A lower bound from overlapping impurity models for a 16-site piece of the square lattice in the Hubbard model

The sites, with one orbital each, lie on a square grid:

 1   2   3
 4   5   6       7   8
 9  10  11  12  13  14
            15  16

The 21 nearest-neighbour bonds are 1–2–3, 4–5–6, 7–8, 9–10–11–12–13–14, 15–16, 1–4, 2–5, 3–6, 4–9, 5–10, 6–11, 7–13, 8–14, 12–15 and 13–16. The Hamiltonian is H = −t Σ hᵢⱼ + U Σ nᵢ↑nᵢ↓, where hᵢⱼ = Σσ (c†ᵢσ cⱼσ + h.c.) hops along a bond. Here t = 1 and U = 4, so energies are in units of t.

We bound E₀, the lowest energy of this finite lattice model with 16 electrons, by writing H as small impurity models plus free electrons.

Bounds are rounded outwards (lower ones down, upper ones up). Gaps and their percentages come from the printed numbers.

The one-electron levels are ±2.877, ±2.488, ±1.649, ±1.414, ±1.287, ±0.395 and 0 (four times), so 16 free electrons leave an open shell, with four in the four orbitals at 0. The best determinant found, which breaks spin symmetry with |n↑ − n↓| up to 0.82, gives −8.968 and a matrix-product state of bond dimension 320 gives E₀ ≤ −10.213. The difference, 1.245, serves as the correlation energy.

Let P be the spin-summed density matrix of free electrons at a temperature τ. For τ = 0.7, the best of seven tried for single sites, the chemical potential is 0.00 and the occupations, each rounded from its full value, are 1.97, 1.94, 1.83, 1.77, 1.73, 1.27, 1.00 (×4), 0.73, 0.27, 0.23, 0.17, 0.06 and 0.03. In P, site i is tied to just one other orbital, its bath fᵢ ∝ Σ Pᵢⱼcⱼ over j ≠ i. Since 4n↑n↓ = 2(n − 1)² + 2(n − 1), we take from H, for each site, the two-orbital piece 2(nᵢ − 1)² − vΣσ(c†ᵢσfᵢσ + h.c.), with fᵢ normalized. What remains has no interaction, and the lowest energies of all the parts add up to a lower bound, although the fᵢ overlap. A piece's lowest energy is 1 − √(1 + 4v²). Below, fᵢ is row i of 100P, rounded and without its smallest entries, for the first of the equivalent sites; v is tuned; and the slack is the piece's mean in the symmetry-averaged trial state less its bound.

sites | fᵢ ∝ | v | energy ≥ | slack
1 | 44c₂ + 44c₄ − 10c₆ − 10c₁₀ + 3c₁₂ | 0.45 | −0.3454 | 0.119
2, 4 | 44c₁ + 44c₃ + 34c₅ − 10c₉ − 9c₁₁ | 0.67 | −0.6721 | 0.173
3, 9 | 44c₂ + 44c₆ − 10c₄ − 10c₁₀ − 3c₁₂ | 0.59 | −0.5468 | 0.152
5 | 35c₆ + 35c₁₀ + 34c₂ + 34c₄ − 7c₁₂ + 2c₁₆ | 0.43 | −0.3190 | 0.192
6, 10 | 44c₃ + 40c₁₁ + 35c₅ − 10c₁ − 10c₉ − 3c₁₃ − 3c₁₅ | 0.65 | −0.6402 | 0.178
7, 14 | 46c₈ + 39c₁₃ − 8c₁₅ − 3c₁₁ | 0.49 | −0.4002 | 0.138
8 | 46c₇ + 46c₁₄ − 8c₁₆ − 7c₁₂ | 0.62 | −0.5930 | 0.151
11 | 44c₁₂ + 40c₆ + 40c₁₀ − 9c₂ − 9c₄ − 9c₁₆ − 3c₇ − 3c₁₄ | 0.62 | −0.5930 | 0.155
12 | 44c₁₁ + 42c₁₅ + 35c₁₃ − 7c₅ − 7c₈ + 3c₁ − 3c₃ − 3c₉ | 0.53 | −0.4573 | 0.159
13 | 39c₇ + 39c₁₄ + 39c₁₆ + 35c₁₂ − 3c₆ − 3c₁₀ | 0.69 | −0.7043 | 0.214
15 | 47c₁₆ + 42c₁₂ − 8c₇ − 8c₁₄ − 3c₆ − 3c₁₀ | 0.58 | −0.5316 | 0.144
16 | 47c₁₅ + 39c₁₃ − 9c₁₁ − 8c₈ + 2c₅ | 0.4 | −0.2807 | 0.118

The 16 pieces add up to at least −8.3429. H's one-body matrix less theirs has eigenvalues e = ±1.290, ±0.929, ±0.245, ±0.104, ±0.004, ±0.002 and 0 (four times), and the remainder is Σ e(n − 1) over those orbitals. With 16 electrons Σ e(n − 1) is at least −5.148, so E₀ ≥ −5.148 − 8.3429 = −13.4909. The 16 pieces' slacks add up to 2.534, which is 77% of the 3.2779 between this and the upper bound.

With P unrounded, τ sets how far the baths reach. A piece can also be a bond with its baths (orthogonalized to it and each other), any one-body terms and tuned shares of U. Each bound is found and verified in about 0.2 s for sites and 1.3 s for bonds, and gaps are shares of the correlation energy.

τ | neighbours' share of Σ Pᵢⱼ², i ≠ j | E₀ ≥ from 16 sites | gap | E₀ ≥ from 21 bonds | gap
0.1 | 86% | −14.607 | 353% | −12.478 | 182%
0.2 | 89% | −14.282 | 327% | −12.346 | 171%
0.3 | 91% | −13.958 | 301% | −12.210 | 160%
0.5 | 95% | −13.595 | 272% | −11.928 | 138%
0.7 | 97% | −13.489 | 263% | −11.714 | 121%
1 | 99% | −13.534 | 267% | −11.527 | 106%
2 | 99.8% | −13.858 | 293% | −11.604 | 112%

Without baths, the bounds and gaps are −20.221 (804%) for sites, −17.805 (610%) for bonds, −15.257 (405%) for triples and −12.828 (210%) for connected sets of four. At best, −11.527 ≤ E₀ ≤ −10.213. At other U, the best of those temperatures give:

U | best determinant | E₀ ≤ | τ | E₀ ≥ from sites | gap | τ | E₀ ≥ from bonds | gap
1 | −16.649 | −16.813 | 0.2 | −18.200 | 846% | 0.3 | −17.639 | 504%
2 | −13.437 | −14.150 | 0.5 | −16.512 | 331% | 0.7 | −15.318 | 164%
8 | −5.022 | −6.176 | 2 | −9.163 | 259% | 2 | −7.145 | 84%